Ground state of 29 particles with the Riesz repulsion 1/r⁴ in a hard-walled ball

29 identical classical particles are confined to the ball ρ ≤ 1 in 3 dimensions. Each of the 406 pairs adds v = 1/r⁴, with r the straight-line distance. Enclose the lowest energy E₀ over all configurations.

Bounds are rounded outwards (lower ones down, upper ones up). Gaps come from the printed bounds, and shares of the gap are rounded so that they add up.

The tangent in r² at r = 1.44 gives v ≥ 0.6977 − 0.22432r² (rounded outwards). All points lie in a ball of squared radius 1, so Σ_pairs r² ≤ 841, and E₀ ≥ 94.

The best of 600 numerical descents (point group T), with its particles grouped by ρ, and with distances and energies from the unrounded positions:
particles | ρ | nearest r | Σv within
1 | 0 | 1 | 0
28 | 1 | 0.65 to 0.68 | 391.85
Pairs between rows add 28.00. The total, verified and rounded up, gives E₀ ≤ 419.9.

Let K(x, x′) = Σ_m K_m(ρ, ρ′) P_m(cos γ), with Legendre polynomials of the angle γ at the centre. If each K_m is a positive semidefinite form in a few functions of ρ, then Σ_ij K, with i = j included, is a sum of squares. Subtracting it and sharing the one-body terms among the pairs gives E₀ ≥ 406 min [v − 2K(x, x′) + W(x) + W(x′)] with W = −K(x, x)/28. With functions adapted to the trial configuration above, a semidefinite program picks K at sampled positions, and the minimum is then bounded rigorously on small cells that cover all positions. Its dual, the relaxed optimum, is a pair distribution that no configuration need have. The table gives its (uncertified) particle count and mean ρ in zones cut midway between the rows above, omitting zones with under 0.01 and merging neighbours whose means nearly coincide. Gaps are relative to 29a|v′(a)| = 642, with a = 0.652 the median nearest distance.
functions for m = 0, 1, … | relaxed optimum | lower bound | gap | seconds
3 1 1 1 | 29 at 1 | 237 | 28% | 4.7
4 2 2 2 1 1 | 1 at 0.01, 28 at 1 | 357.4 | 9.7% | 4.7
5 3 3 2 2 1 1 1 | 1.02 at 0.02, 27.98 at 1 | 407.5 | 1.9% | 6.5
6 4 3 3 3 2 2 1 1 1 1 | 1 at ≈0, 28 at 1 | 411.9 | 1.2% | 6.3
6 5 4 4 3 3 3 2 2 2 2 1 1 | 1 at ≈0, 28 at 1 | 412.6 | 1.1% | 4.6

A harmonic costs nothing on a thin shell where its own sum vanishes. On the trial's largest row, the unrounded angles give Σ_ij P_m(cos γ) = 0, 0, 0.01, 0.18, 0, 0.68, 0.27, 0.07, 121.8, 86.84, 13.35, 8.81 for m = 1 to 12. Of the best kernel's gap of 7.3 (with shares from unrounded values), 18% is the trial's Σ_ij K, led by m = 6 (8%) and m = 4 (5%). Passing from sampled positions to whole cells loses 5%, and the rest is pairs above the minimum.

The number n of particles with ρ < 0.5 is 1 in the trial and 1 in the best kernel's relaxed optimum. Once n is fixed, pairs with two, one or no particles there can have separate minima. For n = 1 a new kernel gives 28 × 0.856 + 378 × 1.0264 ≥ 411.9. One more kernel is made for n = 0 and one for n = 2 to 29 together (16 s in all), and each n takes the best bound from any kernel, the earlier ones included:
n | E, at least
0 | 427.1
1 | 412.6
2 | 416.1
3 | 424.5
4 to 29 | 433.4
Bounds above 419.9 rule out all but n = 1 and 2 for a ground state. In all, 412.6 ≤ E₀ ≤ 419.9, a gap of 1.1% against the tangent's 51%.